Orientation of AlOH in 50 kV/cm and 3000 GW/cm²

Treat AlOH as a rigid linear rotor with B = 15.63 GHz. A static field of 50 kV/cm acts on its dipole of 0.82 D, and a nonresonant laser of 3000 GW/cm², polarized along that field, acts on its polarizability anisotropy of 0.46 Å³ (B3LYP/def2-TZVPPD). The coupling is 0.5034 GHz per D·kV/cm and 0.3163 GHz per Å³·GW/cm². In units of B, rounded, with constants dropped and nuclear spin ignored,

H = J² − 1.32 cos θ − 27.9 cos²θ,

where θ is the angle between axis and field. The angular momentum J has projection M = 0 on the field. Bound the lowest energy E in this sector, and its ⟨cos θ⟩. All claims are about this model, not about experiment.

Bounds, including derived ones and the tabulated min U and max U, are rounded outwards (lower ones down, upper ones up). Slacks come from the printed numbers.

Put c = cos θ and write the state's θ dependence as f(c). Then H takes f to −(1 − c²)f″ + 2cf′ + (−1.32c − 27.9c²)f. Dropping the derivatives gives E ≥ −29.22, from c = 1. The field-free state f = 1 has ⟨c⟩ = 0 and ⟨c²⟩ = 1/3, so E ≤ −9.30.

For f = exp(∫W dc) the local energy is

U = −1.32c − 27.9c² + 2cW − (1 − c²)(W′ + W²),

and Barta's inequalities put E between its least and greatest values on [−1, 1]. The least is concave in W, so finding a good polynomial W is a convex problem.

W = 0.7 gives U = −0.49 + 0.08c − 27.41c², with minima −27.98 at c = −1 and −27.82 at c = 1.

W = 0.8 + 4c gives U = −4.64 − 6.12c − 31.26c² + 6.4c³ + 16c⁴, with minima −20.180 at c = −1 and −20.306 at c = 0.9.

W = 2.643 + 4.192c − 2.049c² gives U ≈ −11.17745 − 14.09491c − 15.0804c² + 31.14173c³ + 2.54345c⁴ − 17.17882c⁵ + 4.1984c⁶, with minima −19.6481 at c = −0.95, −19.6479 at c = 0.81 and −19.6480 at c = 1.

In the table, Ritz's upper bound uses a polynomial f of one degree more than W. Degree 25 gives E ≤ −19.57619726, which is 10.3 below the field-free state's energy. Slack is the distance from min U up to that bound, relative to 10.3. The moments are those of the dual optimum, an uncertified distribution on the lowest points of U.

degree of W | min U | slack | max U | Ritz | ⟨c⟩ | ⟨c²⟩ | time
0 | −28.0 | 82% | 0 | −14.8 | 0.000 | 1.000 | 20 ms
1 | −20.31 | 7.1% | −4 | −17.6 | 0.808 | 0.817 | 30 ms
2 | −19.649 | 0.71% | −9 | −18.89 | 0.880 | 0.811 | 60 ms
3 | −19.609 | 0.32% | −10.8 | −19.40 | 0.760 | 0.812 | 80 ms
5 | −19.5797 | 0.034% | −13.1 | −19.5718 | 0.892 | 0.812 | 200 ms
7 | −19.57646 | 0.0026% | −16.4 | −19.576159 | 0.895 | 0.812 | 300 ms
10 | −19.576253 | 0.00054% | −17.8 | −19.57619725 | 0.895 | 0.812 | 600 ms

The state of degree 25 has ⟨c⟩ = 0.895 and ⟨c²⟩ = 0.812. Altogether −19.576253 ≤ E ≤ −19.57619726, or about −306.0 GHz for AlOH. Barta's lower bound is closer than Ritz's upper one at degree 1, 2, 3 and 5. The constant W = 1.32/2 would make U flat, and the bound exact, if the cos²θ coupling were W² ≈ 0.436 in place of 27.9.

E is concave in the coupling x = 1.32 of cos θ, with slope −⟨cos θ⟩. Lower bounds on either side (each from its own W), with the Ritz bound at x (rounded up), therefore enclose the slope. W of degree 0 gives E ≥ −45 at x = −28.68 and E ≥ −47 at 31.32, so (−45 + 19)/30 ≤ ⟨cos θ⟩ ≤ (−19 + 47)/30, or −0.9 ≤ ⟨cos θ⟩ ≤ 1.0 (one side is trivial). W of degree 1 gives E ≥ −20.7 at x = −1.68 and E ≥ −22.8 at 4.32, so (−20.7 + 19.5)/3 ≤ ⟨cos θ⟩ ≤ (−19.5 + 22.8)/3, or −0.4 ≤ ⟨cos θ⟩ ≤ 1.1 (one side is trivial). W of degree 10 gives E ≥ −19.30788 at x = 1.02 and E ≥ −19.84477 at 1.62, so (−19.30788 + 19.57619)/0.3 ≤ ⟨cos θ⟩ ≤ (−19.57619 + 19.84477)/0.3, or 0.89436 ≤ ⟨cos θ⟩ ≤ 0.89527. The mean dipole of AlOH along the field is between 0.73337 and 0.73413 D.

Gaps and ratios use the printed bounds unless stated. Intermediate decimals and uncertified values are each rounded from full precision. The final lower bound is the table's at degree 10.